Ground-state conditions on ⟨ZZ⟩ for the transverse-field Ising antiferromagnet on the trillium lattice, h = 2

Spins 1/2 with Pauli matrices X, Y, Z sit on the infinite trillium lattice (a chiral cubic net with three triangles at each site). Its 3D cell has four sites (A1 to A4), and A2(0,0,−1) is A2 shifted by (0,0,−1) cells. Each cell's twelve bonds are equivalent, with J = 1: A1–A2, A1–A2(0,0,−1), A1–A3, A1–A3(0,1,0), A1–A4, A1–A4(1,0,0), A2–A3, A2–A3(1,0,0), A2–A4(1,0,1), A2–A4(1,−1,1), A3–A4(0,−1,0), A3–A4(0,−1,1).
H = Σ J ZᵢZⱼ − h Σ Xᵢ counts each bond once, with h = 2. Bound z, the mean of ⟨ZZ⟩ over the bonds, from both sides, for every periodic state that has the least energy per site, e.

Bounds and ranges are rounded outwards (lower ends down, upper ends up). Widths and percentages come from the printed numbers.

Let z be the mean of ⟨ZZ⟩ over the bonds and x that of ⟨X⟩ over the sites. Then e = 3z − 2x. A ground state is stationary, ⟨[H, O]⟩ = 0 for any local O. It is also stable, ⟨P†[H, P]⟩ ≥ 0, as no local operator P can lower its energy (Bratteli–Kishimoto–Robinson). Both conditions are linear in the state, so they survive averaging over symmetries.

Call A1 site 0 and its neighbours A2, A3, A4, A2(0,0,−1), A3(0,1,0), A4(1,0,0) sites 1 to 6. Then
  [H, Z₀]/2i = 2Y₀
  [H, Y₀]/2i = −2Z₀ − X₀Z₁ − X₀Z₂ − X₀Z₃ − X₀Z₄ − X₀Z₅ − X₀Z₆
For P = aZ₀ + ibY₀, stability reads a²(2x) + 2ab(2) + b²(2x − 6z) ≥ 0 for all real a and b. So x > 0 and, since |⟨ZZ⟩| ≤ 1, the determinant gives 2x² + 6x ≥ 2. That alone proves x ≥ 0.302.
Stationarity of Y₀Z₁, with equivalent strings merged, is
  −x + 2⟨Y₀Y₁⟩ − 2z − ⟨X₀Z₁Z₂⟩ − ⟨X₀Z₁Z₃⟩ − ⟨X₀Z₁Z₄⟩ − 2⟨X₀Z₁Z₅⟩ = 0.

Any state bounds e from above. These repeat a unit along the given cell vectors, perhaps with commuting or disjoint gates on top, so that interval arithmetic can evaluate them on the infinite lattice.
optimized unit | repeated by | e ≤
twelve unentangled spins | (1,0,0) (0,1,0) (0,0,3) | −2.1111
twelve spins with 36 commuting gates exp(−iθSᶻSᶻ), one a bond, in local axes | (1,0,0) (0,1,0) (0,0,3) | −2.2686
one 16-site cluster | (1,1,0) (1,0,−2) (1,−1,0) | −2.1823
one 16-site cluster joined by four 4-site gates | (1,0,1) (1,0,−1) (0,2,0) | −2.2554

The matrix ⟨P†Q⟩ over any list of operators is positive semidefinite in every state. A ground state averaged over symmetries keeps its energy, so entries can be equated under translations and 24 point operations, and many vanish or coincide by spin symmetries and time reversal. Optimizing over the remaining entries, or moments, is a semidefinite program, whose dual certificate is verified in interval arithmetic. The list is centred on A1, with 1 included, and reach is the sum of an operator's sites' distances from the centre, in bonds. This positivity uses X, Y, Z to reach 1 (21); H's own bond strings to reach 2 (9); other Pauli strings on bonds to reach 1 (48); products of spins two steps apart to reach 2 (324). Stability uses X, Y, Z to reach 1 (21); bond strings to reach 1 (54). The equations come from those short products O of two listed operators whose commutator needs no new moment. Each row minimizes and maximizes z, and also e where no trial energy is assumed.
row | constraints | moments | equations | z | width, of the possible 2 | e | seconds for z
1 | positivity, and e at most the unentangled state's | 1464 | 0 | −0.322 to −0.040 | 14% | ≥ −2.3253 | 7
2 | positivity, and e at most the best trial state's | 1464 | 0 | −0.281 to −0.123 | 7.9% | ≥ −2.3253 | 8
3 | positivity and stationarity, with no trial state | 1464 | 22 | −0.333 to 0.891 | 61% | −2.3246 to 3.3366 | 6
4 | row 3, and stability for P on one site | 1464 | 22 | −0.275 to −0.089 | 9.3% | −2.3246 to −2.0179 | 7
5 | row 3, and stability for sums of one-site operators | 1464 | 22 | −0.267 to −0.136 | 6.6% | −2.3246 to −2.1553 | 8
6 | row 5, with bond strings in those sums | 1464 | 22 | −0.235 to −0.155 | 4.0% | −2.3245 to −2.2577 | 9
7 | row 6 without stationarity | 1464 | 0 | −0.243 to −0.153 | 4.5% | −2.3253 to −2.2522 | 9
8 | row 6, and e at most the best trial state's | 1464 | 22 | −0.235 to −0.155 | 4.0% | ≥ −2.3245 | 8
9 | row 8 with longer lists | 3373 | 211 | −0.226 to −0.166 | 3.0% | ≥ −2.3192 | 69

A row inherits any bound of a row whose constraints it includes, where that is tighter than its own solve gave. Row 9 takes X, Y, Z to reach 2 (93); H's own bond strings to reach 4 (60); other Pauli strings on bonds to reach 2 (72) for positivity and X, Y, Z to reach 2 (93); bond strings to reach 2 (81) for stability. The trial energy alone (row 2) leaves a window of 0.158, stability and stationarity alone (row 6) leave 0.08, and together (row 8) they leave 0.08. With no wavefunction at all, the conditions prove e ≤ −2.2577, which beats the unentangled state but not the best one.

The rows' certificates aren't printed. Row 9 gives the best lower bound on e, and a trial state the best upper one. So −2.3192 ≤ e ≤ −2.2686, which is 0.1575 to 0.2081 below the unentangled state's −2.1111. Diagonalizing 16 sites with periods (1,0,1) (1,0,−1) (0,2,0) gives an uncertified −2.2820.
The result is −0.226 ≤ z ≤ −0.166, from row 9. The unentangled state has −0.185, and the best trial state has −0.148, which is ruled out. Row 8 also bounds other symmetry-averaged means:
mean | proved range
x | 0.785 to 0.906
ZZ on A1–A2(−1,0,0) (2 steps apart) | −0.036 to 0.070
ZZ on A1–A1(1,0,0) (2 steps apart) | −0.049 to 0.239
ZZ on A1–A2(1,0,0) (3 steps apart) | −0.256 to 0.098
ZZ on A1–A1(1,1,0) (3 steps apart) | −0.197 to 0.302
ZZ on A1–A2(−1,0,1) (4 steps apart) | −0.205 to 0.260

At other fields, row 6 needs no trial state to give:
h | z | e | width of e's range, relative to its lower end
0.5 | −0.332 to −0.184 | −1.2503 to −0.8271 | 34%
1 | −0.321 to −0.191 | −1.5565 to −1.3200 | 15%
1.5 | −0.289 to −0.174 | −1.9178 to −1.7893 | 6.7%
2.5 | −0.181 to −0.138 | −2.7635 to −2.7303 | 1.2%
3 | −0.147 to −0.124 | −3.2222 to −3.2049 | 0.54%
4 | −0.111 to −0.101 | −4.1701 to −4.1635 | 0.16%